Raising a lower bound with T1 and T2 operators, a few at a time: 8 electrons in 6 orbitals of the singlet [CH]N=C=N with its C3–N4 bond stretched to 1.45 Å

The singlet C₂H₂N₂ (SMILES [CH]N=C=N, with its heavy atoms numbered from the left), with its C3–N4 bond stretched from 1.22 to 1.45 Å. Bond lengths in Å: N2–C3 1.22. We keep 8 electrons in 6 localized RHF/6-31G orbitals, and freeze the other 20. Filled in the mean field: 1 = σ(C3–N4), 2 = sp(N4), 3 = sp(C1), 4 = π(C3–N4). Empty: 5 = π*(N2–C3–N4), 6 = σ*(C3–N4).

Let a_p and b_p remove an up and a down electron from orbital p, and E_pq = a_p†a_q + b_p†b_q. Then H = Σ h_pq E_pq + ½ Σ (pq|rs) (E_pq E_rs − δ_qr E_ps) is defined by these rounded integrals, with h_pq = h_qp and (pq|rs) = (qp|rs) = (rs|pq). Any others are set to zero. That can drop small repulsion integrals, apart from their mean field, which we add to h. With that and the rounding, this H is only a model of the active space. Energies are in millihartree.
h11 = −3821, h22 = −3506, h33 = −2035, h44 = −3179, h55 = −2670, h66 = −3050, h12 = −275, h13 = −71, h16 = 303, h23 = −37, h26 = 118, h36 = 72, h45 = −280
(11|11) = 700, (11|22) = 468, (11|33) = 179, (11|44) = 501, (11|55) = 499, (11|66) = 662, (22|22) = 730, (22|33) = 141, (22|44) = 514, (22|55) = 390, (22|66) = 546, (33|33) = 619, (33|44) = 162, (33|55) = 211, (33|66) = 174, (44|44) = 507, (44|55) = 429, (44|66) = 529, (55|55) = 505, (55|66) = 497, (66|66) = 695
(12|12) = 28, (14|14) = 49, (15|15) = 34, (16|16) = 167, (24|24) = 59, (25|25) = 27, (26|26) = 47, (45|45) = 121, (46|46) = 27, (56|56) = 37
(11|12) = 30, (11|13) = 11, (11|16) = 8, (11|23) = 12, (11|26) = −55, (11|36) = −21, (22|12) = 27, (22|13) = 16, (22|16) = −128, (22|23) = −8, (22|26) = 13, (22|36) = −19, (22|45) = 140, (33|13) = −6, (33|16) = 23, (33|23) = −8, (33|26) = −11, (33|36) = 27, (33|45) = −33, (44|12) = 24, (44|13) = 11, (44|16) = −68, (44|26) = −16, (44|36) = −17, (44|45) = 84, (55|12) = 10, (55|16) = 44, (55|23) = 10, (55|26) = −27, (55|36) = −11, (55|45) = −39, (66|12) = 28, (66|13) = 14, (66|16) = −57, (66|23) = 7, (66|26) = −38, (66|36) = −23, (66|45) = 50
(12|13) = 6, (12|16) = −21, (12|26) = −26, (12|45) = 9, (13|16) = −10, (13|45) = 7, (14|15) = −18, (14|24) = 24, (14|25) = 17, (14|46) = −8, (14|56) = −38, (15|46) = −23, (15|56) = 22, (16|23) = 8, (16|26) = −7, (16|36) = 7, (16|45) = −111, (23|26) = −5, (23|45) = −8, (24|25) = 38, (24|46) = −13, (24|56) = −12, (25|46) = −6, (25|56) = −10, (26|45) = 15, (36|45) = −6

E₀ is the lowest energy of this finite-basis H for 8 electrons with total spin 0. ⟨H⟩ is linear in the moments γ_pq = ⟨E_pq⟩ and Γ(pq|rs) = ⟨E_pq E_rs⟩ − δ_qr γ_ps, the spin-free one- and two-electron reduced density matrices (RDMs). As H is real, we can take the state to be real, with γ_pq = γ_qp and Γ(pq|rs) = Γ(rs|pq) = Γ(qp|sr). Minimizing ⟨H⟩ over all values of the moments that meet a chosen set of necessary conditions is a semidefinite program, and gives a lower bound (the variational 2-RDM method, or bootstrap).

Our operators are the excitations E_pq, the triplet excitations M_pq = √6 b_p†a_q, the singlet pairs S_pq = b_q a_p + b_p a_q, the triplet pairs T_pq = √6 a_q a_p, the hole pairs S† and T†, and c_p = √2 a_p and c†. The square roots only clear fractions. Averaging a state over all directions of its spin leaves γ and Γ unchanged, so we always do so, for trial states too. Then γ and Γ determine the averages of our operators' products, through ⟨a_p†a_q⟩ = γ_pq/2, ⟨a_p†b_r†b_s a_q⟩ = [2Γ(pq|rs) + Γ(ps|rq)]/6 and ⟨a_p†a_r†a_s a_q⟩ = [Γ(pq|rs) − Γ(ps|rq)]/6, and the same with a and b exchanged.

The N-representability conditions that we impose are:
- Sum rules, two for the number of electrons and one for the total spin: Σ γ_pp = 8, Σ_r Γ(pq|rr) = 7γ_pq and Σ_r Γ(pr|rq) = −2γ_pq.
- The square O†O has ⟨O†O⟩ ≥ 0 for every real combination O of the operators in a chosen basis, so that their moment matrix ⟨A†B⟩ is positive semidefinite. It has a block for each type of operator, and the constant 1 counts as type E. Complete blocks give the P (S, T), Q (S†, T†) and G (E, M) conditions.

For a cubic operator O, the three-body terms cancel in the anticommutator {O†, O} = O†O + OO†, which we take as its square. So ⟨{O†, O}⟩ ≥ 0 is one more condition on the same moments (Erdahl). Cubic operators in the basis get blocks of their own, with entries ⟨{A†, B}⟩. The blocks Ec and Ma hold the products E_pq c_r (spin 1/2) and M_pq a_r (spin 3/2), and if complete they give the T2 condition. Sc and Ta hold S_pq c_r (spin 1/2) and T_pq a_r (spin 3/2), and give T1. Not all are independent, as S_pq c_r + S_qr c_p + S_rp c_q = 0.

This H is small enough to diagonalize, so we do that first. To make a trial state, we take the main kets of the exact lowest state, and optimize and round their amplitudes. This trial state, which we don't normalize, gives an upper bound. In its kets, pq creates the singlet pair a_p†b_q† + a_q†b_p†, and pp creates a_p†b_p†.
ψ = 500|11 22 33 44⟩ − 71|11 22 33 55⟩ − 39|22 33 44 66⟩ − 30|11 22 33 45⟩ + 22|16 22 33 45⟩ − 15|14 22 33 56⟩ − 13|11 33 44 66⟩ − 11|11 22 33 66⟩ + 11|22 33 55 66⟩ − 10|11 26 33 45⟩ − 10|22 33 44 55⟩ − 9|11 33 44 55⟩ − 9|16 22 33 44⟩ + 7|16 22 33 55⟩ − 6|12 33 44 66⟩ − 4|12 33 44 55⟩ − 3|11 26 33 55⟩ + 3|22 33 45 66⟩ + 2|11 22 36 45⟩ + 2|11 33 55 66⟩ + 2|12 33 55 66⟩ + 2|13 22 44 66⟩ + 2|16 33 44 55⟩ − |11 33 45 66⟩
Its energy is U ≈ −14998.260, and its correlation energy, counted from its first ket, is 60. The orbitals hold 1.97, 2.00, 2.00, 1.93, 0.07 and 0.03 electrons. By the gap we mean U minus the lower bound, and by a gain or loss a rise or fall of the lower bound. We also use E₀ to judge our progress and decide when to stop.

We start with every linear and quadratic operator in the basis. The bound is then −15001.002.

At each step we look for single operators or small groups that would rule out the current minimizer, and shortlist them, mainly by cheap estimates that use ψ. We try each candidate by solving again, and keep the one that raises the bound most per operator. Those that we show or work through are picked afterwards: the winner, and a sample that favours large gains and violations. Choices are made before rounding, and ties or very near ties are broken arbitrarily. Gains, losses and computed bounds follow from the rounded gaps, so a very small gain or loss shows as zero. Moments, matrix entries, weights and other diagnostics are each rounded from unrounded values, so they can disagree in the last digits, or show as zero when small. Numbers are computed in floating point unless they are called proved. Proved bounds are rounded outwards, and the windows between them come from the printed numbers, as do percentages. By the minimizer we mean the optimal moments, taken near their analytic centre if they aren't unique.

Step 1. The gap is 2.742. We try 25 candidates, and show 6.
Gains from some candidates: M41a5, M54a6, M55a6 and M64a5 → 0.305; M41a6, M42a6, M64a6 and M65a6 → 0.177; M54a6 and M64a5 → 0.024; S15c4 and S55c1 → 0.015; S44c6, S45c1 and S55c1 → 0.120; S44c6, S45c1, S55c1 and S66c1 → 0.250.
A larger group can help where its members can't. So when progress is slow, we may also add many of a block's operators at once, and repeatedly drop those that the certificate needs least. Of the groups along the way that are small enough for one step (never over 14) and keep over 15% of the gain that the pruning starts with, we take the one that gains most per operator. Blocks that are hardly violated or lack fewer than four operators are left out. A dash means that the operators added gain too little to be worth pruning, or that pruning left no such group. In blocks Ec, Ma and Sc the pruning starts from only 64 of the missing operators.
block | lowest eigenvalue if complete | missing operators | gain from all | group left by pruning | its gain | per operator
Ec | −0.023 | 216 | 2.541 | E11c1, E16c1, E22c6, E41c4, E41c5, E44c6, E45c1, E46c4, E51c4, E56c4, E61c6, E64c5, E65c5 | 0.448 | 0.034
Ma | −0.028 | 90 | 1.901 | M11a5, M12a5, M14a6, M15a6, M21a5, M41a6, M51a2, M51a6, M54a5, M61a4, M61a5, M65a6 | 0.937 | 0.078
Sc | −0.032 | 90 | 1.708 | S22c1, S44c2, S46c5, S55c6, S66c1 | 0.315 | 0.063
We keep M11a5, M12a5, M14a6, M15a6, M21a5, M41a6, M51a2, M51a6, M54a5, M61a4, M61a5 and M65a6.

In tables, O combines the new operators, and perhaps some already in the basis, so that its square has a negative average at the minimizer.

Steps 2 to 4, showing only what we keep:
step | gap | add | O | ⟨{O†, O}⟩ | in ψ | gain
2 | 1.805 | M11a4 | M54a5 + 0.7 M11a4 − 0.4 M41a6 | −0.0041 | 0.0011 | 0.154
3 | 1.651 | M41a2 | M41a6 − 0.7 M51a6 + 0.3 M11a5 − 0.2 M41a2 − 0.14 M61a5 − 0.1 M21a5 | −0.00067 | 0.0035 | 0.076
4 | 1.575 | M62a4 | M54a5 + 0.7 M11a4 − 0.7 M41a6 + 0.4 M12a5 + 0.03 M62a4 + 0.02 M51a2 | −0.00077 | 0.0018 | 0.052

The dual solution is a certificate: it writes ⟨H⟩ as the bound plus nonnegative terms, such as weighted squares. A term's slack is its value in ψ, so the slacks add up to the gap and show where the bound, or ψ, falls short. In a tight certificate, an operator's square can therefore have a large weight only if the operator nearly annihilates ψ. A certificate's split into squares isn't unique, so squares that we quote in different places can come from different splits. If a square averages to −v at the minimizer, forcing it up to zero should raise the bound by about kv²/2, where k is its stiffness. A new operator often gains more than that, since it allows other squares too. One extra solve gives the stiffness of every square: 1/k = gᵀ(∇²Φ)⁻¹g, where g is the gradient of that average with respect to the independent moments, and Φ = −μ Σ log det is the interior-point solver's barrier, summed over the blocks and scalar inequalities, at the central path's point with μ = gap/200.

Step 5. The gap is 1.523. We try 31 candidates, and show 10.
(a) The minimizer has Γ(22|55) = 0.136 (0.129 in ψ). For A = M22a5, B = M12a5, C = M21a5 and D = M41a6,
⟨{A†, A}⟩ = 3γ22 − 3Γ(22|22) − Γ(22|55) − 2Γ(25|52) = 0.00518
⟨{A†, B}⟩ = 3γ12 − 3Γ(12|22) − 2Γ(12|55) − Γ(15|52) = −0.0089, ⟨{B†, B}⟩ = 3γ11 − 2Γ(11|22) − 2Γ(11|55) − Γ(12|21) − Γ(15|51) + Γ(22|55) − Γ(25|52) = 0.0463
⟨{A†, C}⟩ = −3Γ(12|22) + Γ(12|55) − Γ(15|52) = −0.0135, ⟨{B†, C}⟩ = −3Γ(12|12) = −0.0161, ⟨{C†, C}⟩ = 3γ22 − 2Γ(11|22) + Γ(11|55) − Γ(12|21) − Γ(15|51) − 2Γ(22|55) − Γ(25|52) = 0.0766
⟨{A†, D}⟩ = 0, ⟨{B†, D}⟩ = 0, ⟨{C†, D}⟩ = −2Γ(24|65) − Γ(25|64) = 0.0085, ⟨{D†, D}⟩ = 3γ44 − 2Γ(11|44) + Γ(11|66) − Γ(14|41) − Γ(16|61) − 2Γ(44|66) − Γ(46|64) = 0.0073
So O = A + 0.3B + 0.3C − 0.3D has ⟨{O†, O}⟩ = −0.0010, against 0.00046 in ψ.
Adding M22a5 would give the enlarged matrix the lowest eigenvalue −0.0013, whose eigenvector's square has stiffness 34000, which suggests a gain of 0.029. It gains 0.056.
(b) The minimizer has γ55 = 0.070 (0.066 in ψ) and Γ(44|45) = −0.125 (−0.118 in ψ; coefficient 168 in ⟨H⟩, counting every term with this moment). For A = S46c5, B = S14c5 and C = S44c6,
⟨{A†, A}⟩ = 4 − 2γ44 − 2γ55 − 2γ66 + Γ(44|55) + 2Γ(44|66) + 2Γ(46|64) + Γ(55|66) = 0.0086
⟨{A†, B}⟩ = −2γ16 + 2Γ(14|46) + 2Γ(16|44) + Γ(16|55) = 0.0104, ⟨{B†, B}⟩ = 4 − 2γ11 − 2γ44 − 2γ55 + 2Γ(11|44) + Γ(11|55) + 2Γ(14|41) + Γ(44|55) = 0.055
⟨{A†, C}⟩ = 2γ45 − 2Γ(44|45) + 2Γ(46|65) = 0.0459, ⟨{B†, C}⟩ = 2Γ(14|56) = 0.090, ⟨{C†, C}⟩ = 8 − 8γ44 − 4γ66 + 4Γ(44|44) + 4Γ(44|66) = 0.221
So O = A + 0.4B − 0.35C has ⟨{O†, O}⟩ = −0.0045, against 0.0035 in ψ.
Adding S14c5, S44c6 and S46c5 would give eigenvalue −0.0036 and stiffness 8900, so we expect 0.058. They gain 0.063, though none of them helps alone.
Gains from other candidates: M22a4 → 0.007; M24a6 → 0.026; M33a5 → 0.022; M34a6 → 0.013; M41a4, M41a5 and M44a6 → 0.090; M42a6 → 0.021; M44a5 → 0.043; M62a5 → 0.012.
We keep M22a5, which takes two electrons from sp(N4) and π*(N2–C3–N4) and puts one into sp(N4). The new certificate has M22a5 in the square of M22a5 − 0.48 M65a6 + 0.31 M11a5 − 0.27 M11a4 + …, with weight 89.

Step 6. The gap is 1.467. We try 30 candidates, and show 8.
Slack in each block or other part of the certificate, leaving out any that rounds to zero: E 0.74, M 0.18, S 0.06, S† 0.17, T† 0.09, Ma 0.23.
Terms with most slack, taking at most one from each block: the square of E16 − 0.78 E45 − 0.44 E22 + 1.65 + … with weight 241 has 0.63; the square of M45 − 0.57 M21 − 0.4 M44 − 0.36 M11 + … with weight 31 has 0.13; the square of M65a6 + 0.87 M11a4 + 0.58 M11a5 + 0.44 M12a5 + … with weight 46 has 0.13.
For A = M44a5, B = M14a6, C = M61a4 and D = M15a6,
⟨{A†, A}⟩ = 3γ44 − 3Γ(44|44) − Γ(44|55) − 2Γ(45|54) = 0.01044
⟨{A†, B}⟩ = −2Γ(14|56) − Γ(16|54) = −0.03977, ⟨{B†, B}⟩ = 3γ11 − 2Γ(11|44) − 2Γ(11|66) − Γ(14|41) − Γ(16|61) + Γ(44|66) − Γ(46|64) = 0.1801
⟨{A†, C}⟩ = 2Γ(15|46) + Γ(16|45) = 0.182, ⟨{B†, C}⟩ = 3Γ(16|16) = −0.473, ⟨{C†, C}⟩ = 3γ66 + Γ(11|44) − 2Γ(11|66) − Γ(14|41) − Γ(16|61) − 2Γ(44|66) − Γ(46|64) = 5.70
⟨{A†, D}⟩ = 2Γ(14|46) + Γ(16|44) = 0.011, ⟨{B†, D}⟩ = −2Γ(11|45) − Γ(14|51) + Γ(45|66) − Γ(46|65) = 0.291, ⟨{C†, D}⟩ = 0, ⟨{D†, D}⟩ = 3γ11 − 2Γ(11|55) − 2Γ(11|66) − Γ(15|51) − Γ(16|61) + Γ(55|66) − Γ(56|65) = 5.70
So O = A + 0.2B − 0.015C − 0.01D has ⟨{O†, O}⟩ = −0.00042, against 0.00019 in ψ.
Adding M44a5 would give eigenvalue −0.00075 and stiffness 23000, so we expect 0.006. It gains 0.028.
Other candidates:
add | lowest eigenvector of the enlarged matrix | eigenvalue −v | eigenvector's square in ψ | k | kv²/2 | gain
M21a4, M24a6 | 0.5 M21a4 + 0.4 M54a5 − 0.3 M21a5 + 0.3 M65a6 + … | −0.0021 | 0.0024 | 15000 | 0.033 | 0.096
M24a6 | 0.8 M65a6 + 0.3 M11a4 − 0.2 M14a6 + 0.1 M24a6 + … | −0.00055 | 0.00061 | 78000 | 0.012 | 0.035
M24a6, M25a6, M44a5 | 0.6 M44a5 + 0.6 M65a6 − 0.4 M21a5 + 0.3 M24a6 + … | −0.0028 | 0.0012 | 15000 | 0.059 | 0.129
M33a5 | 0.7 M65a6 − 0.5 M11a5 − 0.5 M33a5 + 0.2 M12a5 + … | −0.00022 | 0.00018 | 240000 | 0.006 | 0.028
M41a4, M41a5, M44a6 | 0.7 M41a4 − 0.6 M41a5 + 0.5 M44a6 | −0.0074 | 0.0047 | 3700 | 0.10 | 0.101
M52a6 | 0.9 M41a6 − 0.3 M12a5 − 0.2 M54a5 − 0.1 M52a6 + … | −0.00046 | 0.00067 | 64000 | 0.007 | 0.024
S14c5, S44c6, S46c5 | 0.9 S46c5 + 0.3 S14c5 − 0.3 S44c6 | −0.0033 | 0.0027 | 9100 | 0.050 | 0.055
We keep M21a4 and M24a6.

Step 7. The gap is 1.371. We try 31 candidates, and show 10.
The minimizer has Γ(44|45) = −0.126 (−0.118 in ψ; coefficient 168 in ⟨H⟩). For A = M41a4, B = M41a5 and C = M44a6,
⟨{A†, A}⟩ = 3γ44 − Γ(11|44) − 2Γ(14|41) − 3Γ(44|44) = 0.049
⟨{A†, B}⟩ = Γ(11|45) − Γ(14|51) − 3Γ(44|45) = 0.076, ⟨{B†, B}⟩ = 3γ44 − 2Γ(11|44) + Γ(11|55) − Γ(14|41) − Γ(15|51) − 2Γ(44|55) − Γ(45|54) = 0.161
⟨{A†, C}⟩ = 2Γ(14|46) + Γ(16|44) = 0.010, ⟨{B†, C}⟩ = Γ(14|56) − Γ(16|54) = 0.093, ⟨{C†, C}⟩ = 3γ44 − 3Γ(44|44) − Γ(44|66) − 2Γ(46|64) = 0.091
So O = A − 0.8B + 0.7C has ⟨{O†, O}⟩ = −0.015, against 0.010 in ψ.
Adding M41a4, M41a5 and M44a6 would give eigenvalue −0.0076 and stiffness 3700, so we expect 0.11. They gain 0.088, though none of them helps alone.
Other candidates:
add | eigenvector | −v | in ψ | k | kv²/2 | gain
M12a4 | 0.6 M65a6 + 0.5 M21a4 + 0.4 M22a5 + 0.1 M12a4 + … | −0.00052 | 0.0016 | 36000 | 0.005 | 0.022
M25a6, M44a5 | 0.7 M44a5 + 0.4 M65a6 − 0.3 M21a5 − 0.2 M51a6 + … | −0.0018 | 0.00078 | 20000 | 0.032 | 0.074
M31a4 | 0.5 M11a4 − 0.4 M54a5 + 0.4 M65a6 + 0.05 M31a4 + … | −0.000048 | 0.00061 | 420000 | <0.001 | 0.004
M33a5 | 0.6 M65a6 − 0.6 M11a5 − 0.5 M33a5 + 0.1 M14a6 + … | −0.00029 | 0.00019 | 310000 | 0.013 | 0.046
M42a6 | 0.6 M41a6 − 0.4 M22a5 − 0.3 M11a4 + 0.2 M42a6 + … | −0.00015 | 0.00056 | 86000 | 0.001 | 0.005
M44a5 | 0.9 M44a5 + 0.3 M65a6 − 0.2 M11a5 + 0.2 M14a6 + … | −0.0011 | 0.00032 | 27000 | 0.016 | 0.046
M62a5 | 0.6 M65a6 + 0.5 M22a5 + 0.3 M41a6 + 0.07 M62a5 + … | −0.00050 | 0.00090 | 39000 | 0.005 | 0.018
M63a4 | 0.8 M65a6 − 0.4 M11a5 + 0.3 M11a4 + 0.006 M63a4 + … | −0.00018 | 0.00045 | 520000 | 0.008 | 0.022
S14c5, S44c6, S46c5 | 0.9 S46c5 + 0.3 S14c5 − 0.3 S44c6 | −0.0037 | 0.0028 | 8700 | 0.060 | 0.055
We keep M33a5, which takes two electrons from sp(C1) and π*(N2–C3–N4) and puts one into sp(C1).

Step 8. The gap is 1.325. We try 47 candidates, and show 10.
(a) The minimizer has Γ(45|55) = 0.024 (0.020 in ψ; coefficient −78 in ⟨H⟩) and Γ(55|55) = 0.0450 (0.0418 in ψ). For A = M55a6, B = M54a6 and C = M51a5,
⟨{A†, A}⟩ = 3γ55 − 3Γ(55|55) − Γ(55|66) − 2Γ(56|65) = 0.050
⟨{A†, B}⟩ = −3Γ(45|55) + Γ(45|66) − Γ(46|65) = −0.0760, ⟨{B†, B}⟩ = 3γ55 − 2Γ(44|55) + Γ(44|66) − Γ(45|54) − Γ(46|64) − 2Γ(55|66) − Γ(56|65) = 0.165
⟨{A†, C}⟩ = 2Γ(15|56) + Γ(16|55) = −0.010, ⟨{B†, C}⟩ = Γ(14|56) − Γ(16|54) = 0.093, ⟨{C†, C}⟩ = 3γ55 − Γ(11|55) − 2Γ(15|51) − 3Γ(55|55) = 0.091
So O = A + 0.8B − 0.7C has ⟨{O†, O}⟩ = −0.012, against 0.014 in ψ.
Adding M51a5, M54a6 and M55a6 would give eigenvalue −0.0054 and stiffness 3100, so we expect 0.045. They gain 0.039, though none of them helps alone.
(b) The minimizer has Γ(44|45) = −0.126 (−0.118 in ψ; coefficient 168 in ⟨H⟩). For A = M41a4, B = M41a5 and C = M44a6,
⟨{A†, A}⟩ = 3γ44 − Γ(11|44) − 2Γ(14|41) − 3Γ(44|44) = 0.049
⟨{A†, B}⟩ = Γ(11|45) − Γ(14|51) − 3Γ(44|45) = 0.076, ⟨{B†, B}⟩ = 3γ44 − 2Γ(11|44) + Γ(11|55) − Γ(14|41) − Γ(15|51) − 2Γ(44|55) − Γ(45|54) = 0.161
⟨{A†, C}⟩ = 2Γ(14|46) + Γ(16|44) = 0.010, ⟨{B†, C}⟩ = Γ(14|56) − Γ(16|54) = 0.093, ⟨{C†, C}⟩ = 3γ44 − 3Γ(44|44) − Γ(44|66) − 2Γ(46|64) = 0.091
So O = A − 0.8B + 0.7C has ⟨{O†, O}⟩ = −0.015, against 0.010 in ψ.
Adding M41a4, M41a5 and M44a6 would give eigenvalue −0.0075 and stiffness 3600, so we expect 0.10. They gain 0.086, though none of them helps alone.
(c) The minimizer has γ55 = 0.070 (0.066 in ψ) and Γ(44|45) = −0.126 (−0.118 in ψ; coefficient 168 in ⟨H⟩). For A = S46c5 and B = S44c6,
⟨{A†, A}⟩ = 4 − 2γ44 − 2γ55 − 2γ66 + Γ(44|55) + 2Γ(44|66) + 2Γ(46|64) + Γ(55|66) = 0.00984
⟨{A†, B}⟩ = 2γ45 − 2Γ(44|45) + 2Γ(46|65) = 0.04722, ⟨{B†, B}⟩ = 8 − 8γ44 − 4γ66 + 4Γ(44|44) + 4Γ(44|66) = 0.2207
So O = A − 0.2B has ⟨{O†, O}⟩ = −0.00022, against 0.0033 in ψ.
Adding S44c6 and S46c5 would give eigenvalue −0.00025 and stiffness 9900, so we expect less than 0.001. They gain 0.000.
Gains from other candidates: E14c4, E15c4 and E65c4 → 0.002; M12a4 → 0.023; M22a4 → 0.018; M25a6 → 0.028; M52a6 → 0.016; M62a5 → 0.014; S14c5, S44c6 and S46c5 → 0.048.
We keep M41a4, M41a5 and M44a6. The new certificate has M41a5 in the square of M41a4 − 0.85 M41a5 + 0.73 M44a6, with weight 10, and its cross terms with M41a5 supply 51 of the coefficient 168 of Γ(44|45) in ⟨H⟩.

Step 9. The gap is 1.239. We try 42 candidates, and show 9.
add | eigenvector | −v | in ψ | k | kv²/2 | gain
M14a5 | 0.6 M41a4 − 0.6 M41a5 + 0.4 M44a6 − 0.4 M14a5 | −0.00024 | 0.0039 | 37000 | 0.001 | 0.003
M22a4 | 0.6 M65a6 − 0.4 M22a4 − 0.4 M54a5 + 0.4 M22a5 + … | −0.00045 | 0.00070 | 32000 | 0.003 | 0.015
M42a5, M45a6 | 0.7 M44a6 − 0.6 M41a5 + 0.5 M41a4 + 0.09 M42a5 + … | −0.0023 | 0.0016 | 60000 | 0.16 | 0.071
M42a5, M45a6, M64a5 | 0.6 M44a6 − 0.6 M41a5 + 0.5 M41a4 − 0.3 M64a5 + … | −0.0029 | 0.0013 | 42000 | 0.18 | 0.088
M45a6 | 0.6 M44a6 − 0.6 M41a5 + 0.5 M41a4 − 0.025 M45a6 | −0.0013 | 0.0028 | 65000 | 0.055 | 0.033
M45a6, M64a5 | 0.5 M41a4 − 0.5 M41a5 + 0.5 M44a6 − 0.4 M64a5 + … | −0.0022 | 0.0020 | 42000 | 0.10 | 0.064
M51a5 | 0.8 M41a4 − 0.4 M41a5 + 0.3 M44a6 + 0.3 M51a5 | −0.00062 | 0.0024 | 180000 | 0.035 | 0.026
M55a6 | 0.7 M44a6 + 0.5 M41a4 − 0.5 M41a5 + 0.4 M55a6 | −0.00060 | 0.0020 | 72000 | 0.013 | 0.018
M64a5 | 0.7 M41a4 − 0.5 M41a5 − 0.4 M64a5 + 0.4 M44a6 | −0.0010 | 0.0036 | 53000 | 0.027 | 0.026
We keep M42a5 and M45a6. The new certificate has M45a6 in the square of M44a6 − 0.87 M41a5 + 0.66 M41a4 − 0.05 M45a6 + …, with weight 18.

Step 10. The gap is 1.168. We try 29 candidates, and show 8.
add | eigenvector | −v | in ψ | k | kv²/2 | gain
M11a6 | 0.7 M44a6 − 0.5 M41a5 + 0.4 M11a6 + 0.4 M41a4 + … | −0.00026 | 0.0012 | 91000 | 0.003 | 0.007
M21a6, M64a5 | 0.6 M44a6 − 0.5 M41a5 + 0.5 M41a4 − 0.3 M64a5 + … | −0.00087 | 0.0012 | 71000 | 0.027 | 0.031
M25a6 | 0.5 M54a5 + 0.4 M51a6 + 0.4 M21a4 + 0.03 M25a6 + … | −0.00066 | 0.0011 | 49000 | 0.011 | 0.031
M42a4, M64a5 | 0.5 M41a4 − 0.5 M64a5 − 0.5 M41a5 + 0.5 M44a6 + … | −0.0014 | 0.00085 | 31000 | 0.030 | 0.041
M51a4 | 0.7 M41a5 − 0.7 M44a6 − 0.3 M41a4 − 0.025 M51a4 + … | −0.00080 | 0.00043 | 150000 | 0.048 | 0.039
M55a6 | 0.7 M55a6 + 0.5 M41a5 − 0.4 M41a4 − 0.2 M44a6 + … | −0.00069 | 0.0016 | 20000 | 0.005 | 0.009
M61a2 | 0.7 M44a6 − 0.6 M41a5 + 0.4 M41a4 − 0.004 M61a2 + … | −0.000092 | 0.0015 | 270000 | 0.001 | 0.004
M64a5 | 0.6 M44a6 − 0.5 M41a5 + 0.5 M41a4 − 0.4 M64a5 + … | −0.00057 | 0.0013 | 62000 | 0.010 | 0.017
We keep M51a4, which takes two electrons from σ(C3–N4) and π(C3–N4) and puts one into π*(N2–C3–N4).

Step 11. The gap is 1.129. We try 40 candidates, and show 9.
add | eigenvector | −v | in ψ | k | kv²/2 | gain
M13a5 | 0.6 M65a6 + 0.6 M41a6 + 0.2 M11a4 − 0.03 M13a5 + … | −0.000034 | 0.00061 | 860000 | <0.001 | 0.003
M21a6, M54a6, M55a6 | 0.7 M55a6 + 0.6 M41a5 − 0.2 M44a6 + 0.2 M21a6 + … | −0.0012 | 0.00052 | 18000 | 0.013 | 0.028
M21a6, M55a6 | 0.6 M55a6 + 0.6 M41a5 − 0.3 M41a4 − 0.2 M44a6 + … | −0.0011 | 0.00053 | 21000 | 0.013 | 0.027
M25a6 | 0.5 M54a5 + 0.4 M51a6 + 0.4 M21a4 + 0.03 M25a6 + … | −0.00062 | 0.0011 | 55000 | 0.011 | 0.026
M42a4, M55a6 | 0.7 M55a6 + 0.6 M41a5 − 0.4 M41a4 − 0.2 M42a5 + … | −0.00067 | 0.00079 | 19000 | 0.004 | 0.010
M42a6 | 0.6 M41a6 + 0.5 M42a6 + 0.4 M54a5 + 0.2 M51a6 + … | −0.00068 | 0.0013 | 46000 | 0.011 | 0.031
M52a4 | 0.7 M41a5 − 0.7 M44a6 − 0.3 M41a4 − 0.015 M52a4 + … | −0.00010 | 0.00043 | 360000 | 0.002 | 0.005
M53a6 | 0.5 M41a6 + 0.5 M51a6 + 0.5 M54a5 + 0.04 M53a6 + … | −0.000071 | 0.00041 | 190000 | <0.001 | 0.004
M61a2 | 0.7 M44a6 − 0.7 M41a5 + 0.3 M41a4 − 0.004 M61a2 + … | −0.000091 | 0.00034 | 490000 | 0.002 | 0.005
We keep M42a6, which takes two electrons from sp(N4) and σ*(C3–N4) and puts one into π(C3–N4). To see why M42a6 and M51a2 go together, note that M42a6|16 22 33 45⟩ = M51a2|11 22 33 44⟩ and M42a6|14 22 33 56⟩ = −M51a2|11 22 33 44⟩. In ψ, |16 22 33 45⟩, |14 22 33 56⟩ and |11 22 33 44⟩ have amplitudes 22, −15 and 500, so they cancel in M42a6 − 0.074 M51a2. Its square averages to 0.0090 in ψ, against 0.040 for M42a6 alone. The new certificate has M42a6 in the square of M54a5 − 0.89 M11a4 + 0.75 M42a6 + 0.65 M41a6 + …, with weight 23, and its cross terms with M42a6 supply 22 of the coefficient 56 of Γ(12|66) in ⟨H⟩.

Step 12. The gap is 1.098. We try 38 candidates, and show 9.
Terms with most slack: the square of E16 − 0.69 E45 − 0.35 E22 + 1.35 + … with weight 271 has 0.56.
add | eigenvector | −v | in ψ | k | kv²/2 | gain
M21a6 | 0.7 M44a6 − 0.6 M41a5 + 0.3 M41a4 − 0.2 M21a6 + … | −0.00028 | 0.00031 | 230000 | 0.009 | 0.014
M25a6 | 0.4 M22a5 + 0.4 M12a5 + 0.4 M51a6 + 0.022 M25a6 + … | −0.00036 | 0.00094 | 110000 | 0.007 | 0.024
M42a4 | 0.7 M44a6 − 0.7 M41a5 + 0.3 M41a4 − 0.05 M42a4 + … | −0.00010 | 0.00037 | 320000 | 0.002 | 0.004
M51a3 | 0.9 M41a6 + 0.3 M11a5 + 0.1 M42a6 + 0.004 M51a3 + … | −0.00010 | 0.00057 | 430000 | 0.002 | 0.007
M52a5, M64a5 | 0.6 M64a5 − 0.5 M41a4 + 0.5 M41a5 − 0.4 M44a6 + … | −0.0010 | 0.00085 | 32000 | 0.016 | 0.026
M52a6 | 0.8 M41a6 + 0.3 M42a6 − 0.3 M12a5 − 0.1 M52a6 + … | −0.00036 | 0.00084 | 120000 | 0.008 | 0.016
M54a6, M55a6, M64a5 | 0.6 M64a5 + 0.5 M55a6 + 0.4 M41a5 + 0.3 M54a6 + … | −0.0015 | 0.00063 | 13000 | 0.015 | 0.029
M55a6 | 0.7 M55a6 + 0.6 M41a5 − 0.3 M41a4 − 0.2 M44a6 + … | −0.00043 | 0.00081 | 20000 | 0.002 | 0.004
M63a4 | 0.8 M65a6 − 0.3 M11a5 + 0.3 M12a5 + 0.003 M63a4 + … | −0.000042 | 0.00038 | 1500000 | 0.001 | 0.005
We keep M25a6, which takes two electrons from π*(N2–C3–N4) and σ*(C3–N4) and puts one into sp(N4).

Step 13. The gap is 1.074. We try 37 candidates, and show 6.
add | eigenvector | −v | in ψ | k | kv²/2 | gain
M13a5 | 0.7 M65a6 + 0.5 M41a6 + 0.2 M11a4 − 0.04 M13a5 + … | −0.000058 | 0.00042 | 1400000 | 0.002 | 0.006
M21a6, M55a6 | 0.7 M55a6 + 0.6 M41a5 − 0.3 M41a4 − 0.2 M44a6 + … | −0.0010 | 0.00048 | 21000 | 0.011 | 0.024
M41a3 | 0.6 M54a5 + 0.5 M51a6 + 0.3 M21a4 − 0.021 M41a3 + … | −0.000058 | 0.00071 | 460000 | 0.001 | 0.004
M52a4 | 0.7 M41a5 − 0.7 M44a6 − 0.3 M41a4 − 0.012 M52a4 + … | −0.000065 | 0.00038 | 430000 | 0.001 | 0.003
M52a6 | 0.8 M41a6 + 0.5 M42a6 − 0.2 M12a5 − 0.1 M52a6 + … | −0.00041 | 0.0011 | 100000 | 0.008 | 0.018
M55a6 | 0.7 M55a6 + 0.6 M41a5 − 0.3 M41a4 − 0.2 M44a6 + … | −0.00059 | 0.00081 | 22000 | 0.004 | 0.008
We keep M52a6, which takes two electrons from sp(N4) and σ*(C3–N4) and puts one into π*(N2–C3–N4). Since M52a6 takes an electron from the nearly empty σ*(C3–N4), and its adjoint puts an electron into the nearly full sp(N4), both nearly annihilate ψ, and its square averages to only 0.054 there.

Step 14. The gap is 1.056. We try 33 candidates, and show 5.
Slack by part: E 0.58, M 0.03, S 0.05, S† 0.14, T† 0.01, Ma 0.25.
Gains from some candidates: M21a6 → 0.011; M21a6, M42a4 and M55a6 → 0.029; M21a6 and M55a6 → 0.024; M55a6 → 0.008; M64a5 → 0.004.
We again add many operators at once and prune them. In blocks Ec and Sc the pruning starts from only 64 of the missing operators.
block | lowest eigenvalue if complete | missing operators | gain from all | group left by pruning | its gain | per operator
Ec | −0.0041 | 216 | 0.859 | – | – | –
Ma | −0.0026 | 62 | 0.215 | M11a6, M22a4, M62a5 | 0.036 | 0.012
Sc | −0.0030 | 90 | 0.166 | – | – | –
We keep M11a6, M22a4 and M62a5.
Along the way we also measured M22a4 and M62a5 together, which would have gained 0.028. That is more per operator than our choice, but we passed them over for gaining too little in all.

Step 15. The gap is 1.020. We try 40 candidates, and show 9.
add | eigenvector | −v | in ψ | k | kv²/2 | gain
M12a4 | 0.5 M21a4 + 0.4 M22a4 + 0.4 M11a4 + 0.2 M12a4 + … | −0.00044 | 0.0010 | 89000 | 0.009 | 0.019
M21a6 | 0.7 M44a6 − 0.6 M41a5 + 0.3 M41a4 − 0.1 M21a6 + … | −0.00024 | 0.00028 | 340000 | 0.010 | 0.014
M21a6, M55a6 | 0.6 M41a5 + 0.5 M55a6 − 0.4 M44a6 − 0.3 M41a4 + … | −0.00050 | 0.00050 | 39000 | 0.005 | 0.016
M42a4, M64a5 | 0.5 M64a5 − 0.5 M44a6 − 0.5 M41a4 + 0.5 M41a5 + … | −0.00053 | 0.00063 | 34000 | 0.005 | 0.012
M43a6 | 0.9 M41a6 + 0.3 M65a6 + 0.1 M11a5 + 0.06 M43a6 + … | −0.00013 | 0.00034 | 380000 | 0.003 | 0.010
M51a3 | 0.9 M41a6 + 0.2 M11a5 + 0.2 M65a6 + 0.004 M51a3 + … | −0.00011 | 0.00040 | 500000 | 0.003 | 0.009
M53a6 | 0.6 M54a5 + 0.4 M51a6 + 0.4 M41a6 + 0.03 M53a6 + … | −0.000057 | 0.00059 | 360000 | 0.001 | 0.004
M61a2 | 0.7 M44a6 − 0.7 M41a5 + 0.3 M41a4 − 0.004 M61a2 + … | −0.000034 | 0.00028 | 470000 | <0.001 | 0.002
M64a5 | 0.7 M44a6 − 0.6 M41a5 + 0.4 M41a4 − 0.2 M64a5 + … | −0.000092 | 0.00050 | 150000 | 0.001 | 0.003
We keep M12a4, which takes two electrons from sp(N4) and π(C3–N4) and puts one into σ(C3–N4). Since M12a4 puts an electron into the nearly full σ(C3–N4), and its adjoint puts an electron into the nearly full sp(N4), both nearly annihilate ψ, and its square averages to only 0.053 there.

At steps 4, 10 and 15 we also tried adding many operators at once and pruning them, but got no better small group. With 32 operators added, the bound is −14999.261 and the gap is 1.001. We stop here, after trying two more steps and undoing them, because they gain little per operator. The first one's best candidate, M21a6, would gain only 0.014. Adding many operators at once and pruning them gives no better small group.

To judge what completing one block would gain, we can add up kv²/2 over the negative eigenvectors that it would have at the last minimizer:
block | lowest eigenvalue | Σ kv²/2 | gain
Ec | −0.0035 | 0.85 | 0.809
Ma | −0.0017 | 0.063 | 0.160
Sc | −0.0021 | 0.050 | 0.126
Ta | 0.0001 | 0 | 0.000
Completing every cubic block would leave a gap of 0.189.

To see which of the first 14 choices still matter, we take each out of the final basis in turn:
operators | gain when added | loss if removed now
M11a5, M12a5, M14a6, M15a6, M21a5, M41a6, M51a2, M51a6, M54a5, M61a4, M61a5, M65a6 | 0.937 | 1.016
M11a4 | 0.154 | 0.075
M41a2 | 0.076 | 0.014
M62a4 | 0.052 | 0.043
M22a5 | 0.056 | 0.098
M21a4, M24a6 | 0.096 | 0.077
M33a5 | 0.046 | 0.071
M41a4, M41a5, M44a6 | 0.086 | 0.209
M42a5, M45a6 | 0.071 | 0.108
M51a4 | 0.039 | 0.032
M42a6 | 0.031 | 0.028
M25a6 | 0.024 | 0.039
M52a6 | 0.018 | 0.007
M11a6, M22a4, M62a5 | 0.036 | 0.050

The sum-of-squares certificate for the conditions that we chose, rounded to rational numbers and verified in exact arithmetic, proves E₀ ≥ −14999.261. These are some of its main squares:
weight | operator | slack
302 | E16 − 0.62 E45 − 0.36 E22 + 1.44 + … | 0.55
178 | M11a5 − 0.67 M65a6 + 0.6 M22a5 + 0.58 M33a5 + … | 0.03
87 | M41a6 + 0.32 M22a5 + 0.28 M65a6 + 0.17 M51a6 + … | 0.05
72 | M22a5 − 0.49 M11a4 − 0.48 M65a6 − 0.43 M22a4 + … | 0.02
40 | M65a6 + 0.72 M12a5 + 0.6 M11a4 − 0.58 M22a4 + … | 0.07
35 | M44a6 − 0.82 M41a5 + 0.39 M41a4 + 0.38 M11a6 + … | 0.03

With the trial state, we have proved −14999.261 ≤ E₀ ≤ −14998.260, a window of 1.001, or 1.7% of ψ's correlation energy. Our earlier diagonalization gave E₀ ≈ −14998.322, so the lower bound is off by 0.939 and the upper by 0.062.